How a potential on S polarizes the rest of HCS⁺

HCS⁺ is linear, in the order H–C–S along z. It has C–H = 1.10 Å and C–S = 1.48 Å. Ĥ is the Coulomb Hamiltonian of 10 electrons (12 more are frozen) in 9 orbitals: 5σ² 6σ² 7σ² 2π⁴ of Hartree–Fock (RHF) in cc-pVDZ, and the 4 virtual combinations closest to the STO-3G space. Its rounded integrals define a finite-basis problem, not the continuum one. Energies are in Eh, with totals counted from E(RHF) = −435.633 Eh. The Fock levels are 5σ −1.418 (53% on S), 6σ −1.083 (52% on C), 7σ −0.897 (71% on S), 2π −0.757 (61% on S), 3π −0.140 (61% on C), 8σ 0.132 (39% on C) and 9σ 0.493 (42% on C). Percentages are uncertified weights of orbitals on atoms and, below, of vectors in excitations i → a of the RHF determinant (only the largest are listed).

ψ is the lowest of 1436 ¹A₁ states (in C₂v), with energy E₀. Let O_b be the number of valence electrons on atom b, in Löwdin-orthogonalized projections of the valence STO-3G functions. Adding −εO_a to Ĥ, where a is S, changes ⟨O_b⟩ by εR_b to first order. Bound R_b, first when b is H. Bounds are rounded outwards. Widths are taken from the printed bounds; other table entries, intermediate steps and diagnostics use unrounded values.

As an exception, the self-response's ratio to the uncoupled one comes from the printed numbers. Its range is rounded outwards.

R_b = 2⟨f|K⁻¹|g⟩, where K = Ĥ − E₀, and f and g are the parts of O_aψ and O_bψ orthogonal to ψ. An untimed diagonalization, then verified, supplies ψ and the gap in K ⪰ Δ for each symmetry in which f has a part:
symmetry | states | lowest state | Δ | f consists of | ‖f‖ | ‖g‖ | ⟨f, g⟩
¹A₁ | 1435 | 93% 2π → 3π | 0.294 | 47% 2π → 3π and 20% 5σ → 9σ | 0.8936 | 0.6292 | −0.0455

For any x and y, with residuals r = f − Kx and s = g − Ky, J = ⟨f, y⟩ + ⟨x, s⟩ is off by ⟨r|K⁻¹|s⟩. As ‖2K⁻¹ − 1/Δ‖ ≤ 1/Δ, R_b lies in 2J + (⟨r, s⟩ ± ‖r‖‖s‖)/Δ (Barnsley–Robinson). With x = y = 0 this is (−0.04549 ± 0.8936×0.6292)/0.294 ≈ [−2.07, 1.76]. Taking x = f/ω, with f's mean excitation energy ω = 0.988, and y likewise, gives −0.1779 + (−0.01421 ± 0.3879×0.1389)/0.294 ≈ [−0.41, −0.04]. Later rows make J stationary in larger spaces: the span of O_cψ over all atoms c, or excitations of the determinant. Widths are relative to the uncertified R_b = −0.217.
x and y | dimension | ms | 2J | centre shift | ± | R_b | relative width | R_a
x = y = 0 | 0 | 6 | 0 | −0.155 | 1.912 | [−2.07, 1.76] | 1760% | [0.00, 5.44]
x ∝ f, y ∝ g | 1 | 12 | −0.178 | −0.048 | 0.183 | [−0.41, −0.04] | 171% | [1.61, 2.65]
span of all O_cψ | 2 | 11 | −0.178 | −0.082 | 0.181 | [−0.45, −0.07] | 175% | [1.62, 2.64]
singles | 8 | 24 | −0.175 | −0.031 | 1.119 | [−1.33, 0.92] | 1040% | [1.26, 5.61]
up to doubles | 77 | 24 | −0.189 | −0.005 | 1.038 | [−1.24, 0.85] | 963% | [1.30, 5.40]
up to triples | 297 | 25 | −0.215 | 0.012 | 0.184 | [−0.39, −0.01] | 175% | [1.90, 2.93]
up to quadruples | 750 | 52 | −0.22 | 0.027 | 0.117 | [−0.32, −0.07] | 115% | [1.96, 2.54]
up to quintuples | 1162 | 110 | −0.2172 | 0.0025 | 0.0083 | [−0.224, −0.206] | 8.3% | [2.009, 2.070]

2J is no bound off the diagonal: it is too high in the row 'x ∝ f, y ∝ g' and too low in 'up to quadruples'. The 2 vectors made from the correlated ψ give an interval 5.5 times narrower than the 77 excitations of the determinant.

For all atoms, beside the uncertified sum over uncoupled RHF orbitals:
b | bonds from S | ⟨f, g⟩ | uncoupled | x ∝ f, y ∝ g | span of all O_cψ | up to quintuples | first of all the trial spaces to fix the sign
S | 0 | 0.7985 | 3.733 | [1.61, 2.65] | [1.62, 2.64] | [2.009, 2.070] | x ∝ f, y ∝ g
C | 1 | −0.7530 | −3.709 | [−2.32, −1.41] | [−2.33, −1.41] | [−1.858, −1.791] | x ∝ f, y ∝ g
H | 2 | −0.0455 | −0.024 | [−0.41, −0.04] | [−0.45, −0.07] | [−0.224, −0.206] | x ∝ f, y ∝ g

Alternation of the sign with the number of bonds provably fails at H. By the best bounds on R_a, the self-response is 0.53 to 0.56 times the uncoupled one.